Glauber dynamics of the Ising ferromagnet on the kagome lattice

Every site of the kagome lattice (each site has 4 neighbours) has a spin + or −. A configuration's weight has a factor 3/2 per bond with equal spins. At rate 1 each site is redrawn given the rest. Bound the generator's least nonzero decay rate Δ, for all large periodic systems whose sides are multiples of 6 cells.

All bounds and ranges are rounded outwards (lower limits down, upper ones up). The percentage width comes from the printed bounds.

Dobrushin's bound. A one-site difference between two coupled copies heals at rate 1. It spreads to a neighbour no faster than its influence, the total variation by which it changes that neighbour's law. So Δ ≥ 1 − Σ influence. Throughout, outside neighbours are treated as independent, even if shared or adjacent, which only adds cases. A site's law, as one neighbour (the partner) changes, with one row for each value of its odds:
other neighbours | odds +:− without the partner | P(+) if the partner is +, − | influence
+++ | 27:8 | 81/97, 9/13 | 180/1261
++− | 3:2 | 9/13, 1/2 | 5/26
+−− | 2:3 | 1/2, 4/13 | 5/26
−−− | 8:27 | 4/13, 16/97 | 180/1261
Here 1 − (4·5/26) gives Δ ≥ 3/13.

Pairs. Minus the generator is a sum H of projectors hₓ = 1 − (conditional average over site x), which commute unless adjacent, so H² ≥ H + Σ{h,h′} over bonds. Also {h,h′} ≥ −c(h + h′), with c the two sites' maximal correlation given the rest. The largest distinct values:
their odds without each other | joint weights | c²
3:2, 3:2 | [[9,4], [4,4]] | 20²/(13·8·13·8) = 25/676
So the largest c equals the largest influence, and this gains nothing on Dobrushin.

Clusters. A semidefinite program shares the products in H² among the bonds and the connected sets of k sites, so that each set's Σb{h,h′} + Σah is ≥ 0 for every boundary. Then Δ ≥ 1 − Σa, summed over the sets that contain a site.
k | shapes | boundary cases | Δ ≥ (each a constant) | Δ ≥ (each a depends on the neighbours) | unknowns in the latter | seconds
2 | 1 | 10 | 0.230 | 0.257 | 8 | 0.01
3 | 2 | 50 | 0.230 | 0.280 | 37 | 0.08
4 | 2 | 136 | 0.259 | 0.285 | 68 | 0.8
5 | 4 | 517 | 0.266 | 0.288 | 154 | 23
Without the positive products of non-neighbours, k = 5 gives 0.286.

Upper bound. Δ ≤ ⟨H²⟩/⟨H⟩ for any test function. Take Σεₓuₓ, with u = 1, −1 on +, − and ε of one sign. With dₓ = hₓuₓ, the ratio is 1 + 2Σ_bonds Re(ε*ε′)⟨dd′⟩/Σ_sites |ε|²⟨d²⟩. Each average lies between its extremes over all boundary conditions of a surrounding patch:
patch | ⟨d²⟩ | ⟨dd′⟩ | Δ ≤
7 sites (0.01 s) | 0.783 to 0.857 | −0.151 to −0.133 | 0.380
10 sites (0.02 s) | 0.802 to 0.845 | −0.15 to −0.138 | 0.347
14 sites (0.03 s) | 0.818 to 0.838 | −0.149 to −0.141 | 0.327
20 sites (0.4 s) | 0.824 to 0.834 | −0.147 to −0.144 | 0.310
Per cell, the last is 1 + (−12·0.144)/(3·0.834). So 0.288 ≤ Δ ≤ 0.310, a width of 7.1% of the upper bound.